Three-index conditions on a few orbitals: the anilino radical (C₆H₆N), (7e, 7o)

The model geometry is planar Cs, with these bond lengths in Å: C1–N 1.31; C1–C2 1.43; C1–C6 1.43; C2–C3 1.37; C3–C4 1.40; C4–C5 1.40; C5–C6 1.37; N–H1 1.02; C2–H2 1.08; C3–H3 1.08; C4–H4 1.08; C5–H5 1.08; C6–H6 1.08. Angles: C6–C1–C2 117°, N–C1–C2 125°, C3–C2–C1 121°, C5–C6–C1 121°, H2–C2–C1 118°, H6–C6–C1 117°, H1–N–C1 113°, H3–C3–C2 120°, H5–C5–C6 120°, H4–C4–C3 120°. Dihedral: H1–N–C1–C2 0°. H is the Coulomb Hamiltonian of 7 electrons in the 7 natural orbitals of a ²A″ CASSCF/6-31G solution, with 21 inner orbitals (19 a′, 2 a″) kept full. This finite model is defined by its integrals in double precision, and its lower bounds say nothing about the continuum.

Orbitals (Cs labels; main atomic weights):
1 (a′): σ(C2–C3); C3 2p 39%, C2 2p 28%, C2 2s 20%
2 (a′): σ(C1–C2); C2 2p 42%, C1 2p 35%
3 (a″): π(C1–N, C1–C2); C1 2p 42%, C2 2p 30%
4 (a″): nonbonding π; N 2p 68%, C2 2p 18%
5 (a″): π*(C1–N, C1–C2); C1 2p 43%, C2 2p 32%
6 (a′): σ*(C1–C2); C2 2p 28%, C1 2p 27%, C1 2s 21%
7 (a′): σ*(C2–C3); C2 2p 30%, C3 2p 28%, C3 2s 21%

The determinant Φ with occupations |2221000⟩ and unpaired spins up lies at −284.9897 hartree. E is H's lowest doublet eigenvalue, in millihartree (mEh) from there, and −E will be called the correlation energy. On which orbitals must T1 and T2′ be imposed to mend the DQG lower bound?

Energy bounds are rounded outwards (lower ones down, upper ones up). The gaps and percentages that follow come from the printed numbers.

⟨H⟩ is linear in the one- and two-electron density matrices (the moments), so its minimum under conditions that every state obeys is a lower bound, here certified in interval arithmetic. The minimizing moments are called the optimum. With annihilators a, occupations n = a†a and their total N, ⟨B†B⟩ ≥ 0 for any linear combination B of monomials aa (D), a†a† (Q) or a†a (G). For aaa (T1) or a†aa (T2), the three-electron terms cancel in ⟨B†B + BB†⟩ ≥ 0. T2′ is ⟨B†B + CC†⟩ ≥ 0, where C is of type a†aa and B adds single annihilators to it. With S_z = S = 1/2, the sum rules are ⟨X(N↑ − 4)⟩ = ⟨X(N↓ − 3)⟩ = ⟨XS₊⟩ = 0 for X = 1 or a†a.

Full CI (392 ²A″ functions) gives a state Ψ with the leading weights |2221000⟩ 0.941, |2211100⟩ 0.029, |2201200⟩ 0.0097, |2111110⟩ 0.0060, |2021020⟩ 0.0045, |0221002⟩ 0.0035 and occupations 1.989, 1.980, 1.942, 0.999, 0.058, 0.020, 0.011. Ψ proves E ≤ −68.3263 and is numerically exact, so a lower bound's gap to that is its own slack. DQG gives E ≥ −72.83 in 1.3 s, a gap of 4.5037 mEh, or 6.6% of the correlation energy.

Restricted to k orbitals, T1 and T2′ are matrices with one row for each operator, or C(2k,3) + 2k C(2k,2) + 2k rows. The DQG optimum, with (uncertified) occupations 1.987, 1.978, 1.938, 1.000, 0.063, 0.021, 0.013, violates them by over 10⁻⁵ on 10 of the 21 pairs, 33 of the 35 triples and 35 of the 35 quadruples of orbitals. An eigenvalue is the least value of a condition's mean square over B with coefficients of norm 1. Each line below adds the conditions on one of the most violated sets to DQG, or on all sets of a size at once, as separate matrices.
orbitals | rows | lowest eigenvalue | E ≥ | DQG gap closed
{4,7} | 32 | −0.0012 | −72.81 | 0.4%
{1,4} | 32 | −0.0011 | −72.82 | 0.2%
{2,4,6} | 116 | −0.0022 | −72.71 | 2.7%
{4,6,7} | 116 | −0.0015 | −72.80 | 0.7%
{1,2,6} | 116 | −0.0014 | −72.68 | 3.3%
{1,2,6,7} | 288 | −0.0028 | −71.81 | 23%
{2,4,5,6} | 288 | −0.0024 | −72.56 | 6.0%
{2,3,4,6} | 288 | −0.0024 | −72.65 | 4.0%
{1,2,4,6} | 288 | −0.0024 | −72.56 | 6.0%
all pairs | 672 | – | −72.78 | 1.1%
all triples | 4060 | – | −72.36 | 10%

Now grow the best of those quadruples, 1 [σ(C2–C3)], 2 [σ(C1–C2)], 6 [σ*(C1–C2)] and 7 [σ*(C2–C3)], by adding each time the orbital that exposes the lowest eigenvalue. The DQG optimum violates T1 on the set. For B = a₇↓a₆↓a₂↓ (braces are anticommutators), {B†, B} = n₂↓n₆↓n₇↓ + (1−n₂↓)(1−n₆↓)(1−n₇↓) = 1 − n₂↓ − n₆↓ − n₇↓ + n₂↓n₆↓ + n₂↓n₇↓ + n₆↓n₇↓ has the mean 0.0005 in Ψ, but −0.0009 in that optimum.
The DQG optimum violates T2′ on the set. For B = a†₁↓a₂↑a₁↑, {B†, B} = n₁↑(1−n₁↓)n₂↑ + (1−n₁↑)n₁↓(1−n₂↑) = n₁↓ − n₁↑n₁↓ + n₁↑n₂↑ − n₁↓n₂↑ has the mean 0.0009 in Ψ, but −0.0010 in that optimum. With 288 rows on {1,2,6,7} (1.8 s), E ≥ −71.81: 23% of the DQG gap is closed.

Adding orbital 3, 4 or 5 would expose an eigenvalue of −0.0015, −0.0022 or −0.0014, so 4 [nonbonding π] is next. The previous optimum violates T1 on the enlarged set. For B = a₇↓a₄↓a₁↓, {B†, B} = n₁↓n₄↓n₇↓ + (1−n₁↓)(1−n₄↓)(1−n₇↓) = 1 − n₁↓ − n₄↓ − n₇↓ + n₁↓n₄↓ + n₁↓n₇↓ + n₄↓n₇↓ has the mean 0.0006 in Ψ, but −0.0013 in that optimum.
The previous optimum violates T2′ on the enlarged set. For B = a†₇↑a₇↓a₄↓, {B†, B} = n₄↓(1−n₇↑)n₇↓ + (1−n₄↓)n₇↑(1−n₇↓) = n₇↑ − n₄↓n₇↑ + n₄↓n₇↓ − n₇↑n₇↓ has the mean 0.0009 in Ψ, but −0.0011 in that optimum. With 580 rows on {1,2,4,6,7} (2.4 s), E ≥ −71.53: 29% of the DQG gap is closed.

Adding orbital 3 or 5 would expose an eigenvalue of −0.0020 or −0.0019, so 3 [π(C1–N, C1–C2)] is next. The previous optimum violates T1 on the enlarged set. Take B₁ = a₆↓a₃↓a₂↑ and B₂ = a₆↑a₃↓a₂↓.
rounded mean of | Ψ | optimum
{B₁†, B₁} = n₂↑n₃↓n₆↓ + (1−n₂↑)(1−n₃↓)(1−n₆↓) = 1 − n₂↑ − n₃↓ − n₆↓ + n₂↑n₃↓ + n₂↑n₆↓ + n₃↓n₆↓ | 0.00572 | 0.00543
{B₂†, B₂} = n₂↓n₃↓n₆↑ + (1−n₂↓)(1−n₃↓)(1−n₆↑) | 0.00291 | 0.00175
{B₁†, B₂} = [n₃↓ + (1−n₃↓)]a†₂↑a†₆↓a₆↑a₂↓ = a†₂↑a†₆↓a₆↑a₂↓ | −0.00352 | −0.00354
In the last column the cross term's size exceeds the Cauchy–Schwarz limit √(0.00543×0.00175) = 0.00308. For B = B₁ + 2B₂, ⟨B†B + BB†⟩ = 0.00543 + 4×0.00175 − 4×0.00354 = −0.00173, against 0.00328 in Ψ.
The previous optimum violates T2′ on the enlarged set. Take B₁ = a†₃↑a₇↑a₂↑, B₂ = a†₄↑a₇↑a₁↑ and B₃ = a†₃↑a₇↑a₁↑.
rounded mean of | Ψ | optimum
{B₁†, B₁} = n₂↑(1−n₃↑)n₇↑ + (1−n₂↑)n₃↑(1−n₇↑) = n₃↑ − n₂↑n₃↑ + n₂↑n₇↑ − n₃↑n₇↑ | 0.00842 | 0.01020
{B₂†, B₂} = n₁↑(1−n₄↑)n₇↑ + (1−n₁↑)n₄↑(1−n₇↑) | 0.00067 | 0.00069
{B₃†, B₃} = n₁↑(1−n₃↑)n₇↑ + (1−n₁↑)n₃↑(1−n₇↑) | 0.00071 | 0.00045
{B₁†, B₂} = −[n₇↑ + (1−n₇↑)]a†₂↑a†₄↑a₃↑a₁↑ = −a†₂↑a†₄↑a₃↑a₁↑ | −0.00003 | −0.00086
{B₁†, B₃} = [(1−n₃↑)n₇↑ − n₃↑(1−n₇↑)]a†₂↑a₁↑ = −(n₃↑ − n₇↑)a†₂↑a₁↑ | 0.00129 | 0.00119
{B₂†, B₃} = −[n₁↑n₇↑ − (1−n₁↑)(1−n₇↑)]a†₃↑a₄↑ = (1 − n₁↑ − n₇↑)a†₃↑a₄↑ | −0.00013 | 0.00058
For B = B₁ + 3B₂ − 4B₃, the last column gives ⟨B†B + BB†⟩ = 0.01020 + 9×0.00069 + 16×0.00045 − 6×0.00086 − 8×0.00119 − 24×0.00058 = −0.00499, against 0.01843 in Ψ. With 1,024 rows on {1,2,3,4,6,7} (5.1 s), E ≥ −70.62: 49% of the DQG gap is closed.

Orbital 5 [π*(C1–N, C1–C2)] comes last. With 1,652 rows on {1,2,3,4,5,6,7} (16 s), E ≥ −68.4577: 97% of the DQG gap is closed, and 0.1314 mEh (0.19% of the correlation energy) is left.

So 6 of the 7 orbitals, with 62% of the rows, bring 51% of what all 7 gain.